Model of an ion on its second red and first blue sidebands with a Kerr term: lowest level of a sector

A doublet (σz = ±1, σ₊ = σ₋† = |↑⟩⟨↓|) couples to an untruncated oscillator a. In units of a's quantum,
H = a†a + 0.25σz + 0.02a†²a² + 0.25(a²σ₊ + a†²σ₋) + 0.2(a†σ₊ + aσ₋).
Enclose the lowest energy E among the states that H connects to |0,↓⟩ (no quanta).

Bounds are rounded outwards (lower ones down, upper ones up). Gaps, misses and percentage errors come from the printed numbers.

a²σ₊ annihilates |0,↓⟩, and a†σ₊ and a†²σ₋ alternately generate |0,↓⟩, |1,↑⟩, |3,↓⟩, |4,↑⟩, |6,↓⟩, …. In this chain d(n) = ⟨n|H|n⟩ and β(n) = ⟨n−1|H|n⟩², counting sites from 0.
|3j,↓⟩: d(2j) = 3j − 0.25 + 0.02(3j)(3j−1) = 0.18j² + 2.94j − 0.25, β(2j) = 0.0625(3j)(3j−1).
|3j+1,↑⟩: d(2j+1) = (3j+1) + 0.25 + 0.02(3j+1)(3j) = 0.18j² + 3.06j + 1.25, β(2j+1) = 0.04(3j+1).
Thus d = −0.25, 1.25, 2.87, 4.49, 6.35, 8.09, 10.19, 12.05, … and β = 0, 0.04, 0.375, 0.16, 1.875, 0.28, 4.5, 0.4, ….

For any weight q > 0, a link can lower the energy by at most qψ(n)² + (β/q)ψ(n−1)², by a completed square. So H ≥ diag R, with R(n) = d(n) − q(n) − β(n+1)/q(n+1) and q(0) = 0. The weights q(2j) = 3j and q(2j+1) = 3j+1 give
R(2j) = 0.18j² + 2.94j − 0.25 − 3j − 0.04 = 0.18j² − 0.06j − 0.29,
R(2j+1) = 0.18j² + 3.06j + 1.25 − (3j+1) − 0.0625(3j+2) = 0.18j² − 0.1275j + 0.125.
So R = −0.29, 0.125, −0.17, 0.1775, 0.31, … and E ≥ R(0) = −0.29.

Now keep sites 0 to 3 exact. Beyond site 3, R(n) ≥ R(4) = 0.31 ≥ x = −0.2786, so there the pivots of H − x, eliminated inwards by p(n) = d(n) − x − β(n+1)/p(n+1), are at least q(n). From q(4) = 6, rounding down:
p(3): 4.7686 − 1.875/6 → 4.4561
p(2): 3.1486 − 0.16/4.4561 → 3.1126
p(1): 1.5286 − 0.375/3.1126 → 1.4081
p(0): 0.0286 − 0.04/1.4081 → 0.0001
All are positive, so E ≥ −0.2786. The state ψ = (100, −14, 3) has Σψ² = 10205 and Σdψ² = −2500 + 245 + 25.83 = −2229.17, and the links subtract 2(1400√0.04 + 42√0.375) ≥ 611.4, so ⟨H⟩ ≤ (−2229.17 − 611.4)/10205 ≤ −0.2783.

The coupling lowers the level by S = d(0) − E ≈ 0.0284. Each row is a separate certificate, whose pivots keep more digits than the worked ones.
last site kept | lower (pivots) | upper (chain cut there) | gap/S | time
1 | −0.2786 | −0.2762 | 0.085 | 3 ms
2 | −0.278414 | −0.278383 | 0.0011 | 3 ms
3 | −0.2784106 | −0.2784087 | 6.7e-5 | 3 ms
4 | −0.278410359 | −0.278410347 | 4.2e-7 | 3 ms

The bound −0.29 misses by 41% of S, of which 72% is ⟨R⟩ − R(0) and 28% the dropped squares. Uncertified, ⟨a†a⟩ ≈ 0.0221 and ⟨σz⟩ ≈ −0.960.

Second-order perturbation theory about site 0 gives −0.25 − 0.04/1.5 ≈ −0.2766667, which is too high by 6.1% of S. Fourth order adds (0.04/1.5²)(0.04/1.5 − 0.375/3.12) ≈ −0.0016627, and the sum, −0.2783294, is too high by 0.29% of S.

With the couplings scaled by λ, new round weights, and the miss and S taken from each row's upper bound:
λ | bound from the least R | E | its miss/S
0.25 | −0.252500 | [−0.251674, −0.251673] | 49%
0.5 | −0.26000 | [−0.25678, −0.25677] | 48%
1.5 | −0.3500 | [−0.3194, −0.3193] | 44%
2 | −0.4500 | [−0.3888, −0.3887] | 44%
3 | −0.826 | [−0.691, −0.690] | 31%